Bounding an observable with 2-RDM conditions: 7 electrons in 6 orbitals of the chloromethyl radical with the three bonds at C in one plane

The chloromethyl radical (CH₂Cl, SMILES [CH2]Cl), with the three bonds at C in one plane. Bond lengths in Å: C–Cl 1.68; C–H3 1.07. We keep 7 electrons in 6 atom-centred combinations of ROHF/6-31G orbitals of the doublet, and freeze the other 18. They are 1 = sp(C→Cl), 2 = sp(Cl→C), 3 = sp(C→H3), 4 = s(H3), 5 = p(Cl), 6 = p(C).

H = Σ h_pq E_pq + ½ Σ (pq|rs)(E_pq E_rs − δ_qr E_ps), where E_pq = a_p†a_q + b_p†b_q, and a and b annihilate up and down electrons. Our bounds are for this finite model, defined by these rounded integrals, with h_pq = h_qp, (pq|rs) = (qp|rs) = (rs|pq) and all others zero. Repulsion integrals under 2 were replaced by their mean field. All energies are in millihartree.
h11 = −3193, h22 = −2963, h33 = −3065, h44 = −2270, h55 = −2577, h66 = −2790, h12 = −448, h13 = −177, h14 = −53, h23 = −44, h24 = −33, h34 = −420, h56 = −100
(11|11) = 762, (11|22) = 433, (11|33) = 631, (11|44) = 368, (11|55) = 325, (11|66) = 573, (22|22) = 659, (22|33) = 329, (22|44) = 235, (22|55) = 514, (22|66) = 328, (33|33) = 815, (33|44) = 503, (33|55) = 264, (33|66) = 595, (44|44) = 822, (44|55) = 204, (44|66) = 374, (55|55) = 535, (55|66) = 271, (66|66) = 579
(12|12) = 14, (13|13) = 64, (14|14) = 7, (15|15) = 2, (16|16) = 54, (23|23) = 3, (25|25) = 47, (26|26) = 3, (34|34) = 13, (36|36) = 71, (46|46) = 5, (56|56) = 2
(11|12) = 25, (11|13) = 26, (11|14) = 24, (11|23) = 6, (11|34) = −18, (11|56) = 7, (22|12) = 28, (22|13) = 22, (22|14) = 15, (22|23) = −16, (22|24) = −5, (22|34) = −6, (22|56) = 8, (33|12) = −3, (33|13) = 14, (33|14) = 3, (33|23) = 19, (33|34) = 5, (33|56) = −4, (44|13) = 7, (44|14) = −28, (44|23) = 12, (44|24) = −2, (44|34) = 22, (55|12) = 6, (55|13) = 16, (55|14) = 11, (55|23) = −13, (55|24) = −4, (55|34) = −3, (66|12) = 7, (66|13) = 6, (66|14) = 12, (66|23) = 11, (66|34) = −7
(12|13) = 6, (12|14) = 2, (12|56) = 4, (13|14) = −3, (13|23) = −6, (13|34) = 3, (13|56) = 3, (14|34) = −4, (15|16) = 5, (15|25) = 2, (15|26) = 2, (15|36) = 3, (16|25) = 13, (16|26) = 4, (16|36) = 29, (16|46) = 3, (25|26) = 6, (25|35) = −2, (25|36) = 6, (25|46) = 2, (26|36) = 4, (35|36) = −3, (36|46) = 5

We want two-sided bounds on A = S2·S6, the spin correlation of sp(Cl→C) and p(C), in the lowest doublet. Which conditions matter for it? The variational 2-RDM (two-electron reduced density matrix) lower bound, or bootstrap, is a semidefinite program. Its unknowns are the one- and two-body moments (expectation values), and it minimizes ⟨H⟩ under conditions that the true state meets. The moments that it finds, the minimizer, need not be those of any state. They can be taken real, and averaged over spin rotations and the changes of orbitals' signs that leave H unchanged. For an open shell, averaging over rotations makes the program smaller but the bound weaker. We start with the sum rules ⟨N⟩ = 7, ⟨E_pq N⟩ = 7⟨E_pq⟩ and ⟨S²⟩ = ¾, and with ⟨O†O⟩ ≥ 0 for every O that removes two electrons (the P condition), adds two (Q) or moves one (G). To bound A, we minimize ⟨A⟩ or ⟨−A⟩ instead, with the ceiling ⟨H⟩ ≤ −12989.70, which is just above the energy of the trial state. At each step we try further conditions, going on to larger ones, up to a limit, if none gains much. We shortlist them by their results, and from that list keep the cheapest that narrows the range at least half as much as the best. Tables also give the gain in the energy bound.

For orbital 1, say, α1 = a1†a1, β1 = b1†b1, α1′ = 1 − α1, n1 = E11, m1 = 2 − n1, q1 = n1 − 1, S1 is its spin, and z1 and s1 project on zero and single occupation. A configuration lists the number of electrons in each orbital. We compare with a trial state, here the lowest doublet eigenvector, at −12989.710. Its main configurations, with their weights rounded down, are 111121 30.0%, 112021 14.8%, 021121 13.3%, 201121 8.5%, 022021 7.5%, 110221 7.3%. Numbers are computed in floating point unless they are called proved. Proved bounds are rounded outwards. Unproved energies and gains can be off by 1 in their last digit, as we round them so that they add up. Working uses the printed numbers, an expectation value given without working uses the unrounded moments, and a 0 may be a small number rounded.

The trial state has ⟨A⟩ = −0.0252. Adding λA to H, made Hermitian, would change its energy by λ⟨A⟩ − ½χλ² to second order, with χ = 0.303 per hartree. So actual states with a small extra energy g can shift ⟨A⟩ by about √(2χg). P, Q and G bound the energy by −12995.703, which is g = 6.003 below the ceiling, and that suggests a range of ±0.0603. Diagonalizing H + λA for all λ shows that actual doublet states within that g shift it by −0.0643 and +0.0562 at most.

Step 1. The range is −0.1072 to 0.0361, a width of 0.1433. We always look at the end that is further from the trial state's value. Here that is the lower end, the minimizer of ⟨A⟩. We show a few of the moments, rounded, in units of 10⁻⁴. We mostly pick ones that differ a lot from the trial state's, or that A or a test below depends on.
moment | meaning | trial state | minimizer
s1 | sp(C→Cl) singly occupied | 5682 | 5916
s2 | sp(Cl→C) singly occupied | 5687 | 5904
S1·S2 | spin correlation of sp(C→Cl) and sp(Cl→C) | −4238 | −4344
S1·S6 | spin correlation of sp(C→Cl) and p(C) | 233 | 842
S2·S6 | spin correlation of sp(Cl→C) and p(C) | −252 | −1072
E21² | a pair from sp(C→Cl) to sp(Cl→C) | 4047 | 3842
E31² | a pair from sp(C→Cl) to sp(C→H3) | −86 | −185
Against the trial state, the minimizer changes the terms of H that move no electrons by −22.24. Among the others, it saves most on moving a pair from sp(C→Cl) to sp(C→H3) (−0.63), then a pair from sp(C→Cl) to sp(Cl→C) (−0.29), then an electron from sp(Cl→C) to sp(C→H3) (−0.27).

To find the numbered tests, we scan thousands of simple inequalities at the minimizer, and pick a few that it breaks, favouring short ones with a large estimated gain.

(1) X = α1 + α2 − β6 takes integer values, so X(X − 1) ≥ 0.
⟨½X(X − 1)⟩ = ⟨β6 + α1α2 − α1β6 − α2β6⟩ = 5422 + 62 − 2058 − 3472 = −46, which is impossible. The trial state gives 6.7.

(2) X = q1 + q2, the electrons in sp(C→Cl) and sp(Cl→C) less 2, takes integer values, so X² ≥ X.
⟨X⟩ = ⟨q1 + q2⟩ = −1105 + 1209 = 104
⟨X²⟩ = ⟨2 − s1 − s2 + 2 q1q2⟩ = 20000 − 5916 − 5904 + 2(−4064) = 52
⟨½X(X − 1)⟩ = ½(52) − ½(104) = −26, which is impossible. The trial state gives 17.6.

(3) W = 8 S1·S2 + 3 S2·S6 vanishes unless sp(Cl→C) has an unpaired electron. If only orbital 1 has one too, W ≥ −6, and if only 6 has, W ≥ −9/4. If both have, W is 11/4 in the quartet and −25/4 or ¾ in the doublets. So W ≥ −(25/4) s2.
⟨(25/4) s2 + 8 S1·S2 + 3 S2·S6⟩ = (25/4)(5904) + 8(−4344) + 3(−1072) = −1068, which is impossible. The trial state gives 885.

Erdahl's T1 condition is ⟨O†O + OO†⟩ ≥ 0 for any sum O of products of three annihilators. The three-body terms cancel. T2 is like T1, but for products of a creator followed by two annihilators. T2′ extends T2 by letting each of its two squares add its own single annihilators, on any of the same orbitals, to O. Braces limit O to some orbitals. Three sets in braces give the orbitals for each of O's three factors. We can ask that a few orbitals have a positive reduced density matrix, with only the electron numbers and spins that the other orbitals can complete. Its higher moments are new unknowns, shared with any other condition on those orbitals. A triangle inequality says that the probabilities of an occupation pattern on three spin orbitals and of its opposite have a nonnegative sum. The Brillouin conditions are ⟨[H, E_pq]⟩ = 0, which holds in any eigenstate.
A condition's cost is its number of Lagrange multipliers: one for an equation or inequality, and r(r + 1)/2 for each spin block with r rows, which makes 2034 for P, Q and G.
To search for good orbitals for a type of condition, we estimate the gains of many choices for the end that we look at, solve with up to three of the most promising, and list the best for that end. Other candidates may just take the orbitals of a numbered test. In all we solve with 18 conditions, and list 10.
condition | cost | energy gain | least ⟨A⟩ | greatest ⟨A⟩ | width
(3) alone | 1 | 0.000 | −0.0965 | 0.0361 | 0.1326
Brillouin conditions | 15 | 0.000 | −0.1061 | 0.0333 | 0.1394
(2) for every choice of orbitals | 15 | 0.000 | −0.1050 | 0.0361 | 0.1411
density matrix of {1,2} | 15 | 0.006 | −0.1056 | 0.0361 | 0.1417
(1) for every choice of orbitals | 60 | 0.028 | −0.0996 | 0.0361 | 0.1357
T2 on {6}†{1,4}{1,2,3} | 81 | 1.680 | −0.0916 | 0.0244 | 0.1160
density matrix of {1,2,6} | 104 | 0.393 | −0.0879 | 0.0326 | 0.1205
T2′ on {1,2}†{6}{1,2} | 115 | 0.269 | −0.0919 | 0.0348 | 0.1267
T1 on {1,3,4,6} | 220 | 1.823 | −0.0976 | 0.0210 | 0.1186
all triangle inequalities | 440 | 0.029 | −0.0996 | 0.0361 | 0.1357
The Brillouin conditions close 0% of the energy gap, and 3% of the range. We keep T2 on {6}†{1,4}{1,2,3}.

Step 2. We look at the lower end, the minimizer of ⟨A⟩.
moment | meaning | trial state | minimizer
S1·S5 | spin correlation of sp(C→Cl) and p(Cl) | 2 | 29
S1·S6 | spin correlation of sp(C→Cl) and p(C) | 233 | 746
S2·S6 | spin correlation of sp(Cl→C) and p(C) | −252 | −916
S4·S5 | spin correlation of s(H3) and p(Cl) | −14 | 8
E61E63 | electrons from sp(C→Cl) to p(C) and from sp(C→H3) to p(C) | −9 | −127

(4) While p(Cl) holds one electron, the other orbitals have spin 0 or 1, to make ½ in all. Then S5·S = ½(S² + S5² − (S − S5)²) is ¾ or −¼. So S5·S ≤ ¾ s5.
⟨S5·S⟩ = ⟨¾ s5 + S1·S5 + S2·S5 + S3·S5 + S4·S5 + S5·S6⟩ = ¾(967) + 29 + (−21) + 30 + 8 + 0 ≈ 771
⟨¾ s5 − S5·S⟩ = ¾(967) − 771 ≈ −46, which is impossible. The trial state gives 0.8.

(5) This tests the amplitude for moving an electron from sp(Cl→C) to s(H3) with the T1 operators u = a3a4a6, v = a1a2a6 and w = a2a3a6, writing (u,v) for ⟨u†v + vu†⟩.
(u,u) = ⟨α3α4α6 + α3′α4′α6′⟩ = ⟨1 − α3 − α4 − α6 + α3α4 + α3α6 + α4α6⟩ = 10000 − 5724 − 4270 − 5404 + 7 + 3200 + 2184 = −7, which is already impossible
(v,v) = ⟨α1α2α6 + α1′α2′α6′⟩ = ⟨1 − α1 − α2 − α6 + α1α2 + α1α6 + α2α6⟩ = 10000 − 4458 − 5631 − 5404 + 99 + 2580 + 2806 = −8, which is already impossible
(w,w) = ⟨α2α3α6 + α2′α3′α6′⟩ = ⟨1 − α2 − α3 − α6 + α2α3 + α2α6 + α3α6⟩ = 10000 − 5631 − 5724 − 5404 + 3252 + 2806 + 3200 = 2499
(u,v) = ⟨a3†a4†a2a1⟩ = −3
(u,w) = ⟨a4†a2 − a4†a2α3 − a4†a2α6⟩ = −135 − (−126) − (−117) = 108
(v,w) = ⟨a3†a1 − a3†a1α2 − a3†a1α6⟩ = 121 − 19 − 106 = −4
For O = 19u + 11v − w, (O,O) = 361(−7) + 121(−8) + 2499 + 418(−3) − 38(108) − 22(−4) = −6266, which is impossible. The trial state gives 1631.

Doublet or quartet limits O to that spin. The stability condition is ⟨[O†, [H, O]]⟩ ≥ 0 for every combination O of the E_pq, which keeps N and S and so can't lower the energy.
We solve with 16 conditions, and list 9.
condition | cost | energy gain | least ⟨A⟩ | greatest ⟨A⟩ | width
(4) alone | 1 | 0.222 | −0.0902 | 0.0231 | 0.1133
(4) for every choice of orbitals | 6 | 0.222 | −0.0902 | 0.0231 | 0.1133
Brillouin conditions | 15 | 0.007 | −0.0912 | 0.0230 | 0.1142
T1 on {6}{1,3}{2,4} | 46 | 0.753 | −0.0877 | 0.0179 | 0.1056
density matrix of {1,2,6} | 104 | 0.113 | −0.0815 | 0.0241 | 0.1056
doublet T2 on {3,4}†{3,4}{5,6} | 136 | 0.205 | −0.0890 | 0.0231 | 0.1121
T2 on {1,2,3}†{6}{1,2,3,4} | 378 | 0.171 | −0.0831 | 0.0230 | 0.1061
T2′ on {1,2,3}†{6}{1,2,3} | 396 | 0.167 | −0.0833 | 0.0231 | 0.1064
stability condition | 666 | 0.000 | −0.0916 | 0.0244 | 0.1160
We keep T1 on {6}{1,3}{2,4}.

Step 3. We look at the lower end, the minimizer of ⟨A⟩.
moment | meaning | trial state | minimizer
q6 | excess electrons in p(C) | 907 | 821
m5q6 | holes in p(Cl) times excess electrons in p(C) | 907 | 925
S1·S6 | spin correlation of sp(C→Cl) and p(C) | 233 | 718
S2·S6 | spin correlation of sp(Cl→C) and p(C) | −252 | −877
E31² | a pair from sp(C→Cl) to sp(C→H3) | −86 | −185

(6) X = m5 − q6, or 3 less the electrons in p(Cl) and p(C), takes integer values, so X² ≥ X.
⟨X⟩ = ⟨m5 − q6⟩ = 982 − 821 = 161
⟨X²⟩ = ⟨1 + m5 + 2 z5 − s6 − 2 m5q6⟩ = 10000 + 982 + 2(6) − 9076 − 2(925) = 68
⟨½X(X − 1)⟩ = ½(68) − ½(161) = −46.5, which is impossible. The trial state gives 2.8.

We solve with 24 conditions, and list 10. From a long list like this one we also drop some at random, but never the best of all for that end.
condition | cost | energy gain | least ⟨A⟩ | greatest ⟨A⟩ | width
(6) alone | 1 | 0.003 | −0.0862 | 0.0179 | 0.1041
Brillouin conditions | 15 | 0.005 | −0.0875 | 0.0168 | 0.1043
density matrix of {5,6} | 15 | 0.003 | −0.0862 | 0.0179 | 0.1041
density matrix of {1,2,6} | 104 | 0.205 | −0.0766 | 0.0169 | 0.0935
all triangle inequalities | 440 | 0.000 | −0.0874 | 0.0179 | 0.1053
T2′ on {1,2,6} | 606 | 0.099 | −0.0789 | 0.0174 | 0.0963
T2 on {1,2,3,4}†{1,2}{5,6} | 664 | 0.161 | −0.0773 | 0.0168 | 0.0941
density matrix of {1,2,3,6} | 846 | 1.460 | −0.0638 | 0.0092 | 0.0730
T1 on {1,2,3,4,5} | 875 | 0.831 | −0.0790 | 0.0101 | 0.0891
T2′ on {1,2,3,6}†{1,6}{1,2,4} | 1695 | 0.853 | −0.0694 | 0.0144 | 0.0838
We keep the density matrix of {1,2,3,6}.

Step 4. We look at the lower end, the minimizer of ⟨A⟩.
moment | meaning | trial state | minimizer
S1·S6 | spin correlation of sp(C→Cl) and p(C) | 233 | 543
S2·S5 | spin correlation of sp(Cl→C) and p(Cl) | −2 | −27
S2·S6 | spin correlation of sp(Cl→C) and p(C) | −252 | −638
E31 | an electron from sp(C→Cl) to sp(C→H3) | 278 | 305
E31² | a pair from sp(C→Cl) to sp(C→H3) | −86 | −186

Three-positivity is ⟨O†O⟩ ≥ 0 for every O with terms of degree one and three, with the three-body moments as new unknowns.
We solve with 17 conditions, and list 8.
condition | cost | energy gain | least ⟨A⟩ | greatest ⟨A⟩ | width
Brillouin conditions | 15 | 0.069 | −0.0637 | 0.0079 | 0.0716
T2′ on {1,2} | 81 | 0.000 | −0.0638 | 0.0092 | 0.0730
T2 on {1,2,3,4}†{3,4}{5,6} | 664 | 0.442 | −0.0586 | 0.0063 | 0.0649
T1 on {3,4}{1,3,4,6}{1,2,4,5,6} | 1008 | 0.906 | −0.0545 | 0.0004 | 0.0549
three-positivity on {3,4,6} | 1094 | 0.184 | −0.0618 | 0.0078 | 0.0696
quartet T2 on {2,3,4,5,6}†{3,4,6}{1,2,4,5,6} | 1830 | 0.366 | −0.0599 | 0.0062 | 0.0661
T2 on {1,2,3,4}†{3,4,5,6}{3,4,5,6} | 2380 | 0.447 | −0.0585 | 0.0062 | 0.0647
all of T1 | 2695 | 1.355 | −0.0475 | −0.0045 | 0.0430
We keep T1 on {3,4}{1,3,4,6}{1,2,4,5,6}.

Step 5. We look at the lower end, the minimizer of ⟨A⟩.
moment | meaning | trial state | minimizer
S1·S5 | spin correlation of sp(C→Cl) and p(Cl) | 2 | 26
S1·S6 | spin correlation of sp(C→Cl) and p(C) | 233 | 472
S2·S6 | spin correlation of sp(Cl→C) and p(C) | −252 | −545
E31 | an electron from sp(C→Cl) to sp(C→H3) | 278 | 275
E31² | a pair from sp(C→Cl) to sp(C→H3) | −86 | −120

We solve with 19 conditions, and list 9.
condition | cost | energy gain | least ⟨A⟩ | greatest ⟨A⟩ | width
Brillouin conditions | 15 | 0.024 | −0.0544 | −0.0003 | 0.0541
T2′ on {1,2} | 81 | 0.000 | −0.0545 | 0.0004 | 0.0549
T2 on {1,2,3,4}†{6}{2,3,4} | 378 | 0.034 | −0.0538 | 0.0002 | 0.0540
T2 on {1,2,3} | 423 | 0.000 | −0.0545 | 0.0004 | 0.0549
density matrices of {1,2,3,4} and {1,3,4,6} | 1692 | 0.885 | −0.0396 | −0.0115 | 0.0281
T1 on {1,2,3}{1,2,4,5,6}{1,2,4,5,6} | 1843 | 0.309 | −0.0493 | −0.0023 | 0.0470
T2 on {1,2,3,4} | 2380 | 0.130 | −0.0523 | −0.0008 | 0.0515
all of T1 | 2695 | 0.449 | −0.0475 | −0.0045 | 0.0430
T2 on {1,2,3,4,5,6}†{1,3,4}{3,4,6} | 4236 | 0.153 | −0.0526 | −0.0013 | 0.0513
We keep the density matrices of {1,2,3,4} and {1,3,4,6}.

For comparison, we add whole conditions to P, Q and G in place of ours.
condition | cost | energy gap | width | width with the Brillouin conditions too
all of T1 | 2695 | 1.644 | 0.0687 | 0.0678
all of T2′ | 30201 | 0.092 | 0.0157 | 0.0156

For the member of the multiplet with Sz = S, which S₊ annihilates, instead of the average over rotations, P, Q and G alone would cost 5772 and leave an energy gap of 1.966.

For the conditions that we kept, the Lagrange multipliers write A and −A as constants plus terms with nonnegative expectation values (sum-of-squares certificates, too long to print). Rounding them and the trial state, checking in exact arithmetic and rounding the result outwards proves −0.0397 ≤ ⟨A⟩ ≤ −0.0115.